A Schur complement for hard-core bosons on a graph of six sites and eight bonds

The bonds ⟨ij⟩ are 1–2, 1–3, 2–4, 3–5, 3–6, 4–5, 4–6, 5–6. N bosons, at most one to a site, have H = Σ [V nᵢnⱼ − t(bᵢ†bⱼ + bⱼ†bᵢ)]. Enclose the lowest eigenvalue E₀ for
  (a) N = 2; t = 1; V = −4
  (b) N = 2; t = 1; V = −2
  (c) N = 2; t = 2 on 1–2, 3 on 5–6 and 1 elsewhere; V = 4 on 1–3, 2–4, 5–6 and 1 elsewhere

Bounds, including intermediate ones, are rounded outwards (lower ones down, upper ones up). Percentages come from the rounded numbers as printed.

(a) No off-diagonal element is positive, so by Perron–Frobenius some ground state is nonnegative and has every symmetry. Up to the site permutations (5 6) and (1 2)(3 4), the amplitudes (with their weights) are ψ₁ on 110000 (1), ψ₂ on 101000 (2), ψ₃ on 100100 (2), ψ₄ on 100010 (4), ψ₅ on 001100 (1), ψ₆ on 001010 (4), ψ₇ on 000011 (1). The weight w counts the configurations that share an amplitude. H is symmetric for the squared norm Σ wψ², and ⟨H⟩ = Σ wψ(Hψ)/Σ wψ². On the amplitudes, H acts as
  (Hψ)₁ = −4ψ₁ − 2ψ₃
  (Hψ)₂ = −4ψ₂ − ψ₃ − 2ψ₄
  (Hψ)₃ = −ψ₁ − ψ₂ − 2ψ₄ − ψ₅
  (Hψ)₄ = −ψ₂ − ψ₃ − 2ψ₄ − ψ₆
  (Hψ)₅ = −2ψ₃ − 4ψ₆
  (Hψ)₆ = −ψ₄ − ψ₅ − 5ψ₆ − ψ₇
  (Hψ)₇ = −4ψ₆ − 4ψ₇

Single out ψ₆, which has the lowest diagonal entry. Call its index a, and write Hₐₖ for the coefficient of ψₖ in (Hψ)ₐ. The block Q of the other amplitudes has no positive off-diagonal element. So for any positive vector u, it exceeds the diagonal matrix of the ratios dₖ = (Qu)ₖ/uₖ by a sum of squares. Eliminating those amplitudes then proves H ≥ E, if E is below every dₖ and Σₖ HₐₖHₖₐ/(dₖ − E) ≤ Hₐₐ − E. With u = (1, …, 1) the ratios are −6, −7, −5, −4, −2, −4, and E = −7.29 passes:
  1/(−4 + 7.29) + 4/(−2 + 7.29) + 4/(−4 + 7.29) ≤ 2.2760 ≤ −5 + 7.29 = 2.29.

With u = (2, 3, 3, 3, 6, 11) the ratios are −7, −7, −17/3, −4, −1, −4, and E = −7.21 passes:
  1/(−4 + 7.21) + 4/(−1 + 7.21) + 4/(−4 + 7.21) ≤ 2.2018 ≤ −5 + 7.21 = 2.21.

For an upper bound, ψ = (2, 3, 3, 4, 8, 13, 16) has Hψ = (−14, −23, −21, −27, −58, −93, −116) and ⟨H⟩ = (−28 − 138 − 126 − 432 − 464 − 4836 − 1856)/(4 + 18 + 18 + 64 + 64 + 676 + 256) = −394/55 ≤ −7.1636. Second-order perturbation theory, Hₐₐ − Σₖ HₐₖHₖₐ/(Hₖₖ − Hₐₐ), gives −5 − 1/3 − 4/5 − 4 ≈ −10.133, provably too low.

Hence −7.21 ≤ E₀ ≤ −7.1636, a gap of 1.5% of the trial energy's depth below the best unsymmetrized configuration (at −4). Numerically (uncertified) E₀ ≈ −7.1669, so the lower bound has 93% of the slack.

(b) Now
  (Hψ)₁ = −2ψ₁ − 2ψ₃
  (Hψ)₂ = −2ψ₂ − ψ₃ − 2ψ₄
  (Hψ)₃ = −ψ₁ − ψ₂ − 2ψ₄ − ψ₅
  (Hψ)₄ = −ψ₂ − ψ₃ − 2ψ₄ − ψ₆
  (Hψ)₅ = −2ψ₃ − 4ψ₆
  (Hψ)₆ = −ψ₄ − ψ₅ − 3ψ₆ − ψ₇
  (Hψ)₇ = −4ψ₆ − 2ψ₇

Single out ψ₆. With u = (1, …, 1) the ratios are −4, −5, −5, −4, −2, −2, and E = −5.73 passes:
  1/(−4 + 5.73) + 4/(−2 + 5.73) + 4/(−2 + 5.73) ≤ 2.7229 ≤ −3 + 5.73 = 2.73.

For an upper bound, ψ = (2, 4, 4, 5, 8, 9, 10) has Hψ = (−12, −22, −24, −27, −44, −50, −56) and ⟨H⟩ = (−24 − 176 − 192 − 540 − 352 − 1800 − 560)/(4 + 32 + 32 + 100 + 64 + 324 + 100) = −911/164 ≤ −5.5548. Second-order perturbation theory gives −3 − 1 − 4/3 − 4 ≈ −9.333, provably too low.

Hence −5.73 ≤ E₀ ≤ −5.5548, a gap of 4.9% of the trial energy's depth below the best unsymmetrized configuration (at −2). Numerically E₀ ≈ −5.5581, so the lower bound has 98% of the slack.

(c) Now
  (Hψ)₁ = ψ₁ − 2ψ₃
  (Hψ)₂ = 4ψ₂ − 2ψ₃ − 2ψ₄
  (Hψ)₃ = −ψ₁ − 2ψ₂ − 2ψ₄ − ψ₅
  (Hψ)₄ = −ψ₂ − ψ₃ − 5ψ₄ − ψ₆
  (Hψ)₅ = −2ψ₃ − 4ψ₆
  (Hψ)₆ = −ψ₄ − ψ₅ − 2ψ₆ − ψ₇
  (Hψ)₇ = −4ψ₆ + 4ψ₇

Single out ψ₄. With u = (1, …, 1) the ratios are −1, 2, −4, −6, −4, 0, and E = −6.46 passes:
  2/(2 + 6.46) + 2/(−4 + 6.46) + 1/(−4 + 6.46) ≤ 1.4560 ≤ −5 + 6.46 = 1.46.

With u = (2, 3, 5, 5, 4, 2) the ratios are −4, 2/3, −13/5, −26/5, −15/4, −4, and E = −6.25 passes:
  2/(2/3 + 6.25) + 2/(−13/5 + 6.25) + 1/(−15/4 + 6.25) ≤ 1.2372 ≤ −5 + 6.25 = 1.25.

For an upper bound, ψ = (2, 4, 7, 13, 5, 5, 2) has Hψ = (−12, −24, −41, −81, −34, −30, −12) and ⟨H⟩ = (−24 − 192 − 574 − 4212 − 170 − 600 − 24)/(4 + 32 + 98 + 676 + 25 + 100 + 4) = −1932/313 ≤ −6.1725. Second-order perturbation theory gives −5 − 2/9 − 2/5 − 1/3 ≈ −5.956, provably too high.

Hence −6.25 ≤ E₀ ≤ −6.1725, a gap of 1.3% of the trial energy's depth below the best unsymmetrized configuration (at 0). Numerically E₀ ≈ −6.1762, so the lower bound has 95% of the slack.